Is there a complete gap above band 1 of an oblique lattice with plane group p1?

An atom in the infinite continuum has H = −∇² + V with

V = −0.8 cos x + sin x + 0.6 cos y − 0.8 cos(x − y).

The coordinates are the phases bᵢ·r of the cell's reciprocal basis, so ∇² = ∂x² + 0.5∂x∂y + 2∂y², with energies in units of ħ²b₁²/2m. Reciprocal vectors G = (h, j) have integer entries, and |G|² = h² + 0.5hj + 2j². Bound Δ = min E₂(k) − max E₁(k), over the whole Brillouin zone of the primitive cell. Γ is the point k = 0.

Bounds are rounded outwards (lower ones down, upper ones up), and squared distances are rounded up. Percentages and bounds on Δ come from the printed numbers, unless marked “before rounding” or “by slope”.

Term by term V ≥ −(0.8×1 + 1×1 + 0.6×1 + 0.8×1) = −3.2, and subdividing the cell proves V ≥ v = −2.05. Treated as separate oscillators (uncertified), the wells give Δ ≈ 1.5.

well at (in units of π) | per primitive cell | V | curvatures κ | quanta √(2κ) | lowest level
(1.58, 1.35) | 1 | −2.04 | 1.07, 2.14 | 1.46, 2.07 | −0.28

Symmetry and time reversal leave 1/2 of the zone, a polygon with corners (4/31, −16/31), (−4/31, 16/31), (19/31, −14/31), (12/31, 14/31) and (12/31, −17/31), where |k|² ≤ 20/31. Plane waves up to a cutoff give upper bounds. On the rest H(k) ≥ d(G) = (|G| − |k|max)² − 2.05. If every d exceeds 0.7, subtracting Σ V|G⟩⟨G|V/(d − 0.7) over them (Schur) gives a lower matrix, whose levels below 0.7 are lower bounds at every k. Where a coarse search puts the edges, the two matrices give:

G² up to | waves | least d | E₁ at (1/2, −1/2) | E₂ at (0, 1/2)
5 | 13 | (√7 − 0.803)² − 2.05 ≈ 1.3 | [−0.465, −0.394] | [0.042, 0.117]
10 | 27 | (√12.5 − 0.803)² − 2.05 ≈ 5.4 | [−0.4175, −0.4159] | [0.09775, 0.09809]
20.5 | 51 | (√22.5 − 0.803)² − 2.05 ≈ 13.5 | [−0.416900, −0.416880] | [0.097892, 0.097897]

With 51 waves, the symmetry points and corners show that Δ ≤ 0.098 + 0.417 = 0.515:

k | levels for V = 0 | E₁ | E₂
Γ | 0, 1 (×2) | [−0.682, −0.681] | [0.619, 0.620]
(1/2, 0) | 1/4 (×2) | [−0.661, −0.660] | [0.380, 0.381]
(0, 1/2) | 1/2 (×2) | [−0.425, −0.424] | [0.097, 0.098]
(1/2, −1/2) | 5/8 (×2) | [−0.417, −0.416] | [0.130, 0.131]
(4/31, −16/31) | 16/31 (×2) | [−0.424, −0.423] | [0.102, 0.103]
(19/31, −14/31) | 20/31 (×3) | [−0.426, −0.425] | [0.136, 0.137]

In between, use that H(k) − |k|² is affine in k. Cut the domain into six cells and freeze the lowest state of each centre. Its energy is at least E₁ and convex in k, so the corners prove E₁ ≤ −0.222:

corners | top Ritz value there
(0, 0), (−4/31, 16/31), (12/31, 14/31) | −0.564, −0.275, −0.259
(4/31, −16/31), (0, 0), (8/31, −1/31) | −0.222, −0.660, −0.635
(4/31, −16/31), (19/31, −14/31), (8/31, −1/31) | −0.251, −0.313, −0.579
(4/31, −16/31), (19/31, −14/31), (12/31, −17/31) | −0.359, −0.345, −0.414
(8/31, −1/31), (0, 0), (12/31, 14/31) | −0.657, −0.616, −0.236
(8/31, −1/31), (19/31, −14/31), (12/31, 14/31) | −0.638, −0.261, −0.252

For E₂, cut the domain afresh, and in each cell add to the lower matrix a large multiple of the projector on the centre's lowest state. That has rank one, so the least eigenvalue μ is still at most E₂. For any point c, μ − |k − c|² is concave in k, so its least value at the corners bounds the whole cell. With rounded entries this gives E₂ ≥ −0.393:

corners | μ there | c | squared distance to c | least difference
(0, 0), (−4/31, 16/31), (12/31, 14/31) | 0.578, −0.003, 0.067 | (0.06, 0.49) | 0.499, 0.035, 0.104 | −0.038
(4/31, −16/31), (0, 0), (8/31, −1/31) | −0.074, 0.616, 0.456 | (4/31, −16/31) | 0, 0.517, 0.517 | −0.074
(4/31, −16/31), (19/31, −14/31), (8/31, −1/31) | −0.017, 0.099, 0.472 | (0.26, −0.5) | 0.019, 0.138, 0.438 | −0.039
(4/31, −16/31), (19/31, −14/31), (12/31, −17/31) | 0.098, 0.118, 0.125 | (0.35, −0.49) | 0.054, 0.078, 0.008 | 0.040
(8/31, −1/31), (0, 0), (12/31, 14/31) | 0.478, 0.567, 0.012 | (0.36, 0.42) | 0.443, 0.558, 0.004 | 0.008
(8/31, −1/31), (19/31, −14/31), (12/31, 14/31) | 0.450, 0.016, 0.003 | (0.5, 0) | 0.065, 0.396, 0.396 | −0.393

Conversely, E₁ ≥ −0.416900 at (1/2, −1/2) and E₂ ≤ 0.097897 at (0, 1/2), so Δ ≤ 0.514797. The slack is the distance to that, as a share of its size. Now bisect the worst cell repeatedly, each half keeping its parent's bound if that is better. Here the corner values and distances aren't rounded. For comparison, the last column uses only that √(E + 2.05) has slope at most 1 in k, with at least as many cells.

cells | max E₁ ≤ | min E₂ ≥ | Δ ≥ | slack | time | Δ ≥, by slope
3 + 3 | −0.073 | −0.618 | −0.545 | 206% | 15 ms | −4.113
6 + 6 | −0.222 | −0.386 | −0.164 | 132% | 38 ms | −2.504
24 + 24 | −0.342 | 0.047 | 0.389 | 24% | 0.2 s | −0.693
100 + 100 | −0.4127 | 0.0974 | 0.5101 | 0.91% | 0.7 s | 0.100
400 + 400 | −0.416880 | 0.097892 | 0.514772 | 0.0049% | 3.6 s | 0.378

So 0.514772 ≤ Δ ≤ 0.514797, and the gap is complete. Before rounding, the cutoff's uncertainty in the two levels behind the upper bound makes up nearly all of this interval. Discarding the cells whose bounds rule them out puts the maximum within 0.2 of (1/2, −1/2) and the minimum within 0.008 of (0, 1/2), up to symmetry, so the gap is indirect. The oscillator estimate is about 2.9 times the gap.

The same proof at other depths gives:

V scaled by | max E₁ | min E₂ | Δ
0.25 | [0.450, 0.452] | [0.375, 0.378] | [−0.077, −0.072]
0.5 | [0.190, 0.191] | [0.391, 0.393] | [0.200, 0.203]
0.75 | [−0.103, −0.102] | [0.255, 0.257] | [0.357, 0.360]
1 | [−0.416900, −0.416880] | [0.097892, 0.097897] | [0.514772, 0.514797]

The gap opens between 0.25 and 0.5 times this depth.